Anharmonic zero-point energy of FSN

In dimensionless normal coordinates q ∈ ℝ³, without rotational and Coriolis terms, model FSN by H = Σωᵢ(pᵢ² + qᵢ²)/2 + V₃ + V₄ + 0.03Σqᵢ⁶, with pᵢ = −i∂ᵢ. In cm⁻¹, ω₁ = 1416 (N–S stretch), ω₂ = 641 (S–F stretch) and ω₃ = 374 (bend), and

V₃ = −76q₁³ + 18q₁q₂² − 36(q₁q₂q₃ + q₂³) + 36q₁q₃² − 19q₂²q₃ − 8.6q₂q₃² − 9.8q₃³,
V₄ = 4.8q₁⁴ − 1.5q₁²q₂² + 8.2q₁²q₂q₃ − 8.8q₁²q₃² + 3.4q₂⁴ + 3.3q₂³q₃ + 0.89q₂²q₃² + 0.71q₃⁴.

These are the leading terms, rounded, of a fit to B3LYP/def2-TZVPP gradients, and the sextic wall is added by hand. Bound the lowest eigenvalue E. All claims are about this model, not about experiment.

Bounds, including any figure marked "at least", are rounded outwards (lower ones down, upper ones up), and the threshold for t is rounded up. Widths and percentages come from the printed numbers.

The wall is needed. Without it, the potential along q = t(1, 0, 1) is 895t² − 49.8t³ − 3.29t⁴, negative beyond t = 10.6, so a wave packet moved out there has arbitrarily low energy.

The harmonic ground state has energy 1215.5, plus ¾(4.8 + 3.4 + 0.71) + ¼(−1.5 − 8.8 + 0.89) = 4.33 from V₄ and 0.16875 from the wall. So E ≤ 1219.99875. At second order, V₃'s mean slopes lower this by 87²/2832 + 58.3²/1282 + 24.2²/748 = 6.107, and its three-quantum states by 1.904 (1.020 from q₁³). The result, 1211.988, is no bound.

For polynomials Wᵢ(q), ‖(∂ᵢ + Wᵢ)ψ‖² ≥ 0 says that pᵢ² ≥ ∂ᵢWᵢ − Wᵢ². So E ≥ L if the potential plus Σωᵢ(∂ᵢWᵢ − Wᵢ²)/2 − L is a sum of squares. A semidefinite program finds W and a Gram matrix of size 20, which are then made exact and checked. The slack is the distance from L to the best upper bound, 1212.172, relative to the 7.83 by which the harmonic state lies above that.

terms in Wᵢ | coefficients | L | slack | time
linear | 12 | 843.8 | 4700% | 100 ms
linear, and qᵢ², qᵢ³ | 18 | 1130.6 | 1040% | 100 ms
any quadratic (without qᵢ³) | 30 | 1022.5 | 2420% | 200 ms
cubic in qᵢ and one other mode | 48 | 1199.3 | 164% | 200 ms
any cubic | 60 | 1211.76 | 5.3% | 200 ms

Ritz's method gives E ≤ 1214.00 with up to 2 quanta (10 states), 1212.178 with up to 4 quanta (35 states), 1212.173 with up to 6 quanta (84 states) and 1212.172 with up to 14 quanta (680 states).

The last certificate's largest terms are

W₁ ≈ 0.999q₁ − 0.053q₁² − 0.046 + 0.016q₃² − 0.013q₂q₃
W₂ ≈ 1.004q₂ − 0.056 − 0.055q₂² − 0.028q₂q₃ − 0.016q₁q₃
W₃ ≈ 0.995q₃ − 0.05 + 0.036q₁q₃ − 0.026q₃² − 0.018q₁q₂

To first order, −76q₁³ calls for 3·(−76)/4248 = −0.054 as the coefficient of q₁² in W₁; the optimum has −0.053. The dual program is a relaxation: it minimizes the energy over moments of q that obey just these inequalities. The next table gives the fall in L when one Wᵢ alone is kept linear, and uncertified moments for linear W / cubic W / the best Ritz state.

mode | loss | ⟨q⟩ | ⟨q²⟩ | ⟨q⁴⟩
1 (1416) | 130 | −0.034 / 0.061 / 0.061 | 0.655 / 0.509 / 0.508 | 36.10 / 0.71 / 0.78
2 (641) | 43 | 0.033 / 0.089 / 0.089 | 0.936 / 0.512 / 0.511 | 44.79 / 0.69 / 0.79
3 (374) | 13 | 0.025 / 0.064 / 0.064 | 1.304 / 0.510 / 0.509 | 96.52 / 0.79 / 0.78

Of the first row's slack, the second row (one-mode terms) removes 78%, and the fourth (those and pairs of modes) 97%. For this model of FSN, 1211.76 ≤ E ≤ 1212.172, a width of 0.034% of E. The harmonic value 1215.5 is too high by at least 3.3, and the second-order one is not excluded. With the wall raised from 0.03, the same methods give [1212.14, 1212.54] (width 0.40) at 0.09 and [1212.95, 1213.81] (width 0.86) at 0.3.

Gaps and ratios use the printed bounds unless stated. Intermediate decimals and uncertified values are each rounded from full precision. The final lower bound is the row 'any cubic', and needs its whole certificate, not just the terms printed.